A one-dimensional cluster A₃B₂ with contact forces

The real line holds three bosons A of mass 5 and two bosons B of mass 9. H = Σpᵢ²/2mᵢ + Σgᵢⱼδ(xᵢ − xⱼ) over ten pairs (ħ = 1), where g(AA) = 2, g(AB) = −4 and g(BB) = −3. Is A₃B₂ stable, and where is the bottom E of its spectrum?

Decimal bounds, including those on the margin of stability, are rounded outwards (lower ones down, upper ones up). Percentages come from the printed bounds.

A pair of reduced mass μ has the cusp exp(−κ|x|), with κ = −μg: κ(AA) = −2 × 5/2 = −5, κ(AB) = 4 × 45/14 = 90/7 and κ(BB) = 3 × 9/2 = 27/2. So AB is bound at −½ × 90/7 × 4 = −180/7 and B₂ is bound at −½ × 27/2 × 3 = −81/4.

Hall–Post: the internal kinetic energy is the sum of the pairs' relative ones with weights (mᵢ + mⱼ)/33, and each weight divides that pair's energy. Dropping the AA repulsion leaves E ≥ −6 × (180/7)/(14/33) − (81/4)/(6/11) = −157113/392 ≥ −400.7985.

Barta: E is at least the least Hψ/ψ of any positive ψ. The product ψ of the ten cusps cancels every δ, and decays in each gap at the rate a = Σκ of the pairs spanning it. With vᵢ = −∂ᵢ ln ψ/mᵢ, the six orderings up to reflection have
ordering | a | v | Hψ/ψ = −Σ½mv² | probability
AAABB | 110/7, 290/7, 540/7, 729/14 | −22/7, −36/7, −50/7, 39/14, 81/14 | −1210/49 − 3240/49 − 6250/49 − 13689/392 − 59049/392 = −79169/196 | 0.0715
AABAB | 110/7, 290/7, 589/14, 729/14 | −22/7, −36/7, −1/14, −2, 81/14 | −1210/49 − 3240/49 − 9/392 − 10 − 59049/392 = −49289/196 | 0.1312
AABBA | 110/7, 290/7, 589/14, 110/7 | −22/7, −36/7, −1/14, 41/14, 22/7 | −1210/49 − 3240/49 − 9/392 − 15129/392 − 1210/49 = −30209/196 | 0.4346
ABAAB | 110/7, 589/14, 589/14, 729/14 | −22/7, −41/14, 0, −2, 81/14 | −1210/49 − 15129/392 − 10 − 59049/392 = −43889/196 | 0.1292
ABABA | 110/7, 589/14, 589/14, 110/7 | −22/7, −41/14, 0, 41/14, 22/7 | −1210/49 − 15129/392 − 15129/392 − 1210/49 = −24809/196 | 0.2140
BAAAB | 729/14, 589/14, 589/14, 729/14 | −81/14, 2, 0, −2, 81/14 | −59049/392 − 10 − 10 − 59049/392 = −62969/196 | 0.0195
The least value, in AAABB, proves E ≥ −79169/196 ≥ −403.9235. The probabilities go as 1/Πa, halved for ABABA and BAAAB with no separate mirror image, and averaging with their unrounded values gives E ≤ −191.1422.

The v need not be a gradient. Squaring ∂ᵢ + mᵢvᵢ proves E ≥ −max Σ½mv² whenever the separation speeds of two neighbours, before and after their exchange, add up to at least −2g: −4 for AA, 8 for AB and 6 for BB. The optimum rounds to this, with v reversed and negated in mirror images.
ordering | v | Σ½mv²
AAABB | −1.5, −3.5, −5.5, 1.41, 4.41 | 208.3379
AABAB | −2.9, −4.9, −0.96, 0.13, 5.22 | 207.85725
AABBA | −3.49, −5.49, −0.5, 2.5, 5.41 | 208.22075
ABAAB | −4.33, −2.9, 1.16, −0.84, 5.13 | 208.2713
ABABA | −5.04, −3.01, 0, 3.01, 5.04 | 208.5489
BAAAB | −4.57, 2, 0, −2, 4.57 | 207.9641
In AABBA, for instance, AA has 2 × (−2) = −4, AB has 4.99 + 3.01 = 8 with ABABA, BB has 2 × 3 = 6 and BA has 2.91 + 5.09 = 8 with AABAB. Hence E ≥ −208.5489.

For an upper bound, let the rate in a gap depend freely on the two groups that it separates: a = 20.2 for A–A₂B₂, 47.9 for B–A₃B, 43.5 for A₂–AB₂, 45.8 for AB–A₂B and 68.1 for B₂–A₃.
ordering | probability | v | Σ½mv² | contacts Σga
AAABB | 0.1064 | −4.04, −4.66, −4.92, 101/45, 479/90 | 305.7 | 40.4 + 87 − 272.4 − 143.7 = −288.7
AABAB | 0.1582 | −4.04, −4.66, −23/90, −0.42, 479/90 | 223.3 | 40.4 − 174 − 183.2 − 191.6 = −508.4
AABBA | 0.3752 | −4.04, −4.66, −23/90, 128/45, 4.04 | 172.6 | 40.4 − 174 − 137.4 − 80.8 = −351.8
ABAAB | 0.1503 | −4.04, −128/45, 0, −0.42, 479/90 | 205.1 | −80.8 − 183.2 + 91.6 − 191.6 = −364
ABABA | 0.1782 | −4.04, −128/45, 0, 128/45, 4.04 | 154.4 | −80.8 − 183.2 − 183.2 − 80.8 = −528
BAAAB | 0.0317 | −479/90, 0.42, 0, −0.42, 479/90 | 255.8 | −191.6 + 91.6 + 91.6 − 191.6 = −200
The unrounded entries give E ≤ −199.2065, and sums of 3, 8 and 24 such functions, with identical particles told apart and then symmetrized, give −201.2576, −201.8978 and −202.4516 (4.6 s).

Against E ≤ −202.4516, relative gaps are 98% for Hall–Post, 100% for Barta and 2.8% for the unrounded v, whose bound is −208.2160 (10 ms). Dropping the AA repulsion lowers that to −266.967. Uncertified, the optimum's multipliers (and the trial state) give probability 0.321 (0.351) to AABBA, 0.184 (0.175) to AABAB and 0.138 (0.166) to ABABA, the trial state's three likeliest orderings, while ⟨δ⟩ is 7.49 (8.64) for AA, 16.41 (16.26) for AB and 22.51 (22.46) for BB.

The same bound on the fragments gives thresholds of at least −159.1333 for A + A₂B₂, at least −96.2023 for A₂ + AB₂, at least −69.4303 for AB + A₂B, at least −56.5966 for B + A₃B and −81/4 for B₂ + A₃. So A₃B₂ is stable, by at least 43.3183, or about 21% of |E|.